The Hartree–Fock weight in bismuthine, from energy moments

Bismuthine, BiH₃, has three equal bonds from Bi, spaced evenly about the z axis at the polar angle ∠HBiz, one of them in the yz plane. It has Bi–H = 1.81 Å and ∠HBiz = 55°. Ĥ is the Coulomb Hamiltonian of 8 electrons (18 more are frozen) in 8 orbitals: 4a₁² 4e⁴ 5a₁² of Hartree–Fock (RHF) in def2-TZVP (whose core potential replaces a further 60 electrons, not counted in the labels), and the span of their 4 most occupied MP2 natural virtuals. Its rounded integrals define a finite-basis problem, not the continuum one. Energies are in mEh, with totals counted from E(RHF) = −215.263 Eh. The Fock levels are 4a₁ −776, 4e −435, 5a₁ −367, 5e 230, 6a₁ 355 and 7a₁ 456. Percentages are uncertified weights of vectors in excitations i → a of the RHF determinant (only the largest are listed).

ψ is the lowest of 924 ¹A′ states (in Cs), with energy E₀. Bound w = |⟨Φ|ψ⟩|², for the RHF determinant Φ, from its Lanczos coefficients a_k (diagonal) and b_k, which encode its energy moments, and a sharp floor under the second level. Bounds are rounded outwards. Widths are taken from the printed bounds; other table entries, intermediate steps and diagnostics use unrounded values.

As exceptions, (V/D)², the share of the variance and the share of the slack come from the printed numbers.

The second ¹A′ level (74% 5a₁ → 5e), rounded down, is β = 291. A verified Cholesky factorization of Ĥ − β plus a rank-one term proves that only ψ lies below it (this step needs the whole matrix, and is not timed below). So w is Φ's whole weight below 291. These are the heaviest excitations in ψ, each with the norm V and mean energy D of its part of ĤΦ, and the first-order weight (V/D)² (all uncertified):
excitation | coupling V | energy D | (V/D)² | weight in ψ
4e² → 5e² | 113 | 863 | 0.017 | 0.017
4e 5a₁ → 5e 6a₁ | 89 | 899 | 0.0098 | 0.011
4e 5a₁ → 5e² | 61 | 774 | 0.0062 | 0.0063
5a₁² → 5e² | 66 | 762 | 0.0075 | 0.0060
4e² → 5e 6a₁ | 72 | 968 | 0.0055 | 0.0059

Their V² make up 56% of the variance, b₁² = 246.06². With a₁ = 0, Cantelli's inequality gives w ≥ 291²/(291² + 246.06²) ≈ 0.583. Next, a₂ = 1061.69, so the Ritz values are 530.845 ∓ √(530.845² + 246.06²) = −54.25 and 1115.94. As E₀ is below the first, averaging (Ĥ − 1115.94)² in Φ gives w ≤ (246.06² + 1115.94²)/1170.19² ≈ 0.954 (Gauss). For the other side, the pivots of the Lanczos matrix minus β start from d₁ = −291, with d₂ = 1061.69 − 291 + 246.06²/291 = 978.8. Closing the chain with a* = β + b₂²/d₂ = 291 + 447.07²/978.8 = 495.2 makes β an eigenvalue, with the levels −76.7, 291 and 1342.6 (Gauss–Radau) and the lowest eigenvector (1, −0.3119, 0.2438). No spectrum with these moments has less weight below β (Chebyshev–Markov–Stieltjes), so w ≥ 1/(1 + 0.3119² + 0.2438²) ≈ 0.864.

Repeating this for 8 steps (5 ms to find a_k and b_k), the lowest levels also enclose E₀ (Lehmann, Ritz). The last column uses the uncertified w = 0.93543:
k | a_k | b_k | d_k | a* | E₀ ≥ | E₀ ≤ | w ≥ | w ≤ | width/(1 − w)
1 | 0 | 246 | −291 | 83 | −208.1 | 0 | 0.583 | 1 | 6.5
2 | 1062 | 447 | 979 | 495 | −76.8 | −54.2 | 0.864 | 0.954 | 1.4
3 | 1725 | 684 | 1230 | 671 | −63.7 | −59.9 | 0.921 | 0.941 | 0.31
4 | 2031 | 915 | 1360 | 906 | −61.70 | −60.86 | 0.9320 | 0.9375 | 0.085
5 | 2204 | 1016 | 1298 | 1086 | −61.34 | −61.10 | 0.9345 | 0.9364 | 0.029
6 | 2261 | 1098 | 1175 | 1317 | −61.255 | −61.178 | 0.93514 | 0.93585 | 0.011
7 | 2253 | 1069 | 936 | 1511 | −61.237 | −61.210 | 0.93531 | 0.93559 | 0.0043
8 | 2533 | 990 | 1022 | 1251 | −61.2302 | −61.2223 | 0.935375 | 0.935472 | 0.0015

At k = 3, 72% of the slack is in the lower bound, whose spectrum puts 0.032 at 291. The true second level has no weight, and the heaviest excited levels have 0.012 at 682 (46% 4a₁ → 6a₁), 0.0067 at 742 (33% 4e 5a₁ → 5e²) and 0.0077 at 772 (27% 4e 5a₁ → 5e 7a₁), uncertified. Lowering β to 115 or 9 would leave w ≥ 0.881 or 0.691. Knowing E₀ = −61.23 would give Eckart's w ≥ 291/352.23 ≈ 0.826, and Gordon's w ≤ 1/(1 + (61.23/246.06)²) ≈ 0.942, and then [0.924, 0.937] at k = 2, [0.9336, 0.9359] at k = 3 and [0.93505, 0.93560] at k = 4.

Varying Bi–H, with new orbitals each time:
Bi–H | b₁ | a₂ | b₂ | β | w ≥ (Cantelli) | w at k = 2 | w later | heaviest excitation
1.60 Å | 244 | 1233 | 453 | 353 | 0.677 | [0.909, 0.966] | [0.9521, 0.9554] at k = 4 | 1.2% 4e² → 5e²
1.81 Å | 246 | 1062 | 447 | 291 | 0.583 | [0.864, 0.954] | [0.9345, 0.9364] at k = 5 | 1.7% 4e² → 5e²
2.10 Å | 249 | 864 | 460 | 199 | 0.389 | [0.747, 0.934] | [0.8916, 0.8958] at k = 5 | 2.8% 4e² → 5e²
2.40 Å | 252 | 706 | 477 | 99 | 0.133 | [0.508, 0.907] | [0.8217, 0.8267] at k = 6 | 5.0% 4e 5a₁ → 5e 6a₁
2.90 Å | 260 | 527 | 500 | −54 | none | [0.027, 0.856] | [0.6303, 0.6336] at k = 10 | 11% 4e² → 5e²

So w falls at each step from 1.60 Å to 2.90 Å.